Staging in an intercalation compound, with V₄, V₅, V₆, V₇ and μ

Each gallery of an infinite layered host is empty or full, n = 0 or 1, and full galleries must be at least 4 apart. The energy is the sum over i of w = V₄nᵢ₋₄nᵢ + V₅nᵢ₋₅nᵢ + V₆nᵢ₋₆nᵢ + V₇nᵢ₋₇nᵢ − μnᵢ. Bound the least energy per gallery, E₀, over all sequences, for (V₄, V₅, V₆, V₇, μ) = (1, 2, 2, 1, 2), (1, −2, −1, 2, 3) and (6, 5, 3, −4, 10).

A sequence is a walk v → v′ on 14 states, the last seven symbols, and w(x) is the cost of appending x, with × if that is forbidden. For any function u, u(v′) − u(v) telescopes, so E₀ ≥ min [w + u(v′) − u(v)] over all steps. Any cycle's mean cost is an upper bound, and the best u reaches the minimum mean cycle.

For (1, 2, 2, 1, 2), no step is cheaper than appending 1 to 0000000, so E₀ ≥ −2. Let fₖ(v) = min [w + fₖ₋₁(v′)], with f₀ = 0, be the least cost of k steps from v.

v | w(0) | w(1) | f₁ | f₂ | f₃ | f₄
0000000 | 0 | −2 | −2 | −2 | −2 | −2
0000001 | 0 | × | 0 | 0 | 0 | −1
0000010 | 0 | × | 0 | 0 | −1 | −1
0000100 | 0 | × | 0 | −1 | −1 | −1
0001000 | 0 | −1 | −1 | −1 | −1 | −1
0010000 | 0 | 0 | 0 | 0 | −1 | −2
0010001 | 0 | × | 0 | 0 | 0 | −1
0100000 | 0 | 0 | 0 | −1 | −2 | −2
0100001 | 0 | × | 0 | 0 | 0 | −1
0100010 | 0 | × | 0 | 0 | −1 | −1
1000000 | 0 | −1 | −1 | −2 | −2 | −2
1000001 | 0 | × | 0 | 0 | 0 | −1
1000010 | 0 | × | 0 | 0 | −1 | −1
1000100 | 0 | × | 0 | −1 | −1 | −1

Cutting the walk into free pieces of k steps gives E₀ ≥ min fₖ/k = −2, −1, −2/3, −1/2. Karp's algorithm finds the cycle (0001), which gives E₀ ≤ −1/4, leaving gaps of 700%, 300%, 167%, 100%. Gaps are relative to the full range of the energy per gallery, from the minimum to the maximum mean cycle, 1/4. Take u = min [fₖ + (1/4)k] over k = 0 to 4. Then no excess Δ = w + u(v′) − u(v) + 1/4 is negative:

v | u | Δ(0) | Δ(1)
0000000 | −7/4 | 1/4 | 0
0000001 | 0 | 0 | ×
0000010 | −1/4 | 0 | ×
0000100 | −1/2 | 0 | ×
0001000 | −3/4 | 0 | 0
0010000 | −1 | 0 | 5/4
0010001 | 0 | 0 | ×
0100000 | −5/4 | 0 | 3/2
0100001 | 0 | 0 | ×
0100010 | −1/4 | 0 | ×
1000000 | −3/2 | 0 | 3/4
1000001 | 0 | 0 | ×
1000010 | −1/4 | 0 | ×
1000100 | −1/2 | 0 | ×

Δ vanishes along 0010001 → 0100010 → 1000100 → 0001000 → 0010001, which repeats (0001), which is stage 4, so E₀ = (V₄ − μ)/4 = −1/4. Other cycles, such as (00000001), have no excess either. In all, 12 steps on 11 states lie on such cycles. The largest eigenvalue of their adjacency matrix is the root 1.1278 of x⁸ − x⁴ − 1, whose logarithm, 0.120, is the residual entropy per gallery. Now vary μ alone. As E₀ is concave, certificates at the crossings and limits (not shown) prove the whole table.

a ground state | E₀ | range
(0) | 0 | μ ≤ 0
(00000001) | −μ/8 | 0 ≤ μ ≤ 2
(0001) | (1 − μ)/4 | μ ≥ 2

For (1, −2, −1, 2, 3), no step is cheaper than appending 1 to 0010000, so E₀ ≥ −2 − 3 = −5.

v | w(0) | w(1) | f₁ | f₂ | f₃ | f₄
0000000 | 0 | −3 | −3 | −3 | −3 | −3
0000001 | 0 | × | 0 | 0 | 0 | −2
0000010 | 0 | × | 0 | 0 | −2 | −5
0000100 | 0 | × | 0 | −2 | −5 | −5
0001000 | 0 | −2 | −2 | −5 | −5 | −5
0010000 | 0 | −5 | −5 | −5 | −5 | −5
0010001 | 0 | × | 0 | 0 | 0 | −2
0100000 | 0 | −4 | −4 | −4 | −4 | −4
0100001 | 0 | × | 0 | 0 | 0 | −2
0100010 | 0 | × | 0 | 0 | −2 | −5
1000000 | 0 | −1 | −1 | −3 | −3 | −3
1000001 | 0 | × | 0 | 0 | 0 | −2
1000010 | 0 | × | 0 | 0 | −2 | −5
1000100 | 0 | × | 0 | −2 | −5 | −5

So E₀ ≥ min fₖ/k = −5, −5/2, −5/3, −5/4. Karp's algorithm finds the cycle (00001), which gives E₀ ≤ −1, leaving gaps of 400%, 150%, 67%, 25%. Gaps are relative to the full range, 1. Take u = min [fₖ + k] over k = 0 to 4. Then no excess Δ = w + u(v′) − u(v) + 1 is negative:

v | u | Δ(0) | Δ(1)
0000000 | −2 | 1 | 0
0000001 | 0 | 0 | ×
0000010 | −1 | 0 | ×
0000100 | −2 | 0 | ×
0001000 | −3 | 0 | 2
0010000 | −4 | 2 | 0
0010001 | 0 | 0 | ×
0100000 | −3 | 3 | 0
0100001 | 0 | 0 | ×
0100010 | −1 | 0 | ×
1000000 | −1 | 0 | 1
1000001 | 0 | 0 | ×
1000010 | −1 | 0 | ×
1000100 | −2 | 0 | ×

Δ vanishes along 0100001 → 1000010 → 0000100 → 0001000 → 0010000 → 0100001, which repeats (00001), which is stage 5, so E₀ = (V₅ − μ)/5 = −1. No other cycle ties. A cheapest fault, …(00001) 000100001 (00001)…, pays 2 on 0001000 → 0010001. Now vary μ alone.

a ground state | E₀ | range
(0) | 0 | μ ≤ −2
(00001) | (−2 − μ)/5 | −2 ≤ μ ≤ 13
(0001) | (1 − μ)/4 | μ ≥ 13

For (6, 5, 3, −4, 10), no step is cheaper than appending 1 to 1000000, so E₀ ≥ −4 − 10 = −14.

v | w(0) | w(1) | f₁ | f₂ | f₃ | f₄ | f₅ | f₆
0000000 | 0 | −10 | −10 | −10 | −10 | −10 | −14 | −15
0000001 | 0 | × | 0 | 0 | 0 | −4 | −5 | −7
0000010 | 0 | × | 0 | 0 | −4 | −5 | −7 | −14
0000100 | 0 | × | 0 | −4 | −5 | −7 | −14 | −14
0001000 | 0 | −4 | −4 | −5 | −7 | −14 | −14 | −14
0010000 | 0 | −5 | −5 | −7 | −14 | −14 | −14 | −14
0010001 | 0 | × | 0 | 0 | 0 | −4 | −5 | −7
0100000 | 0 | −7 | −7 | −14 | −14 | −14 | −14 | −18
0100001 | 0 | × | 0 | 0 | 0 | −4 | −5 | −7
0100010 | 0 | × | 0 | 0 | −4 | −5 | −7 | −14
1000000 | 0 | −14 | −14 | −14 | −14 | −14 | −18 | −19
1000001 | 0 | × | 0 | 0 | 0 | −4 | −5 | −7
1000010 | 0 | × | 0 | 0 | −4 | −5 | −7 | −14
1000100 | 0 | × | 0 | −4 | −5 | −7 | −14 | −14

So E₀ ≥ min fₖ/k = −14, −7, −14/3, −7/2, −18/5, −19/6. Karp's algorithm finds the cycle (0000001), which gives E₀ ≤ −2, leaving gaps of 600%, 250%, 133%, 75%, 80%, 58%. Gaps are relative to the full range, 2. Take u = min [fₖ + 2k] over k = 0 to 6. Then no excess Δ = w + u(v′) − u(v) + 2 is negative:

v | u | Δ(0) | Δ(1)
0000000 | −8 | 2 | 0
0000001 | 0 | 0 | ×
0000010 | −2 | 0 | ×
0000100 | −4 | 0 | ×
0001000 | −6 | 0 | 4
0010000 | −8 | 0 | 5
0010001 | 0 | 0 | ×
0100000 | −10 | 0 | 5
0100001 | 0 | 0 | ×
0100010 | −2 | 0 | ×
1000000 | −12 | 6 | 0
1000001 | 0 | 0 | ×
1000010 | −2 | 0 | ×
1000100 | −4 | 0 | ×

Δ vanishes along 0000001 → 0000010 → 0000100 → 0001000 → 0010000 → 0100000 → 1000000 → 0000001, which repeats (0000001), which is stage 7, so E₀ = (V₇ − μ)/7 = −2. No other cycle ties. A cheapest fault, …(0000001) 00010000001 (0000001)…, pays 4 on 0001000 → 0010001. Now vary μ alone.

a ground state | E₀ | range
(0) | 0 | μ ≤ −4
(0000001) | (−4 − μ)/7 | −4 ≤ μ ≤ 58/3
(0001) | (6 − μ)/4 | μ ≥ 58/3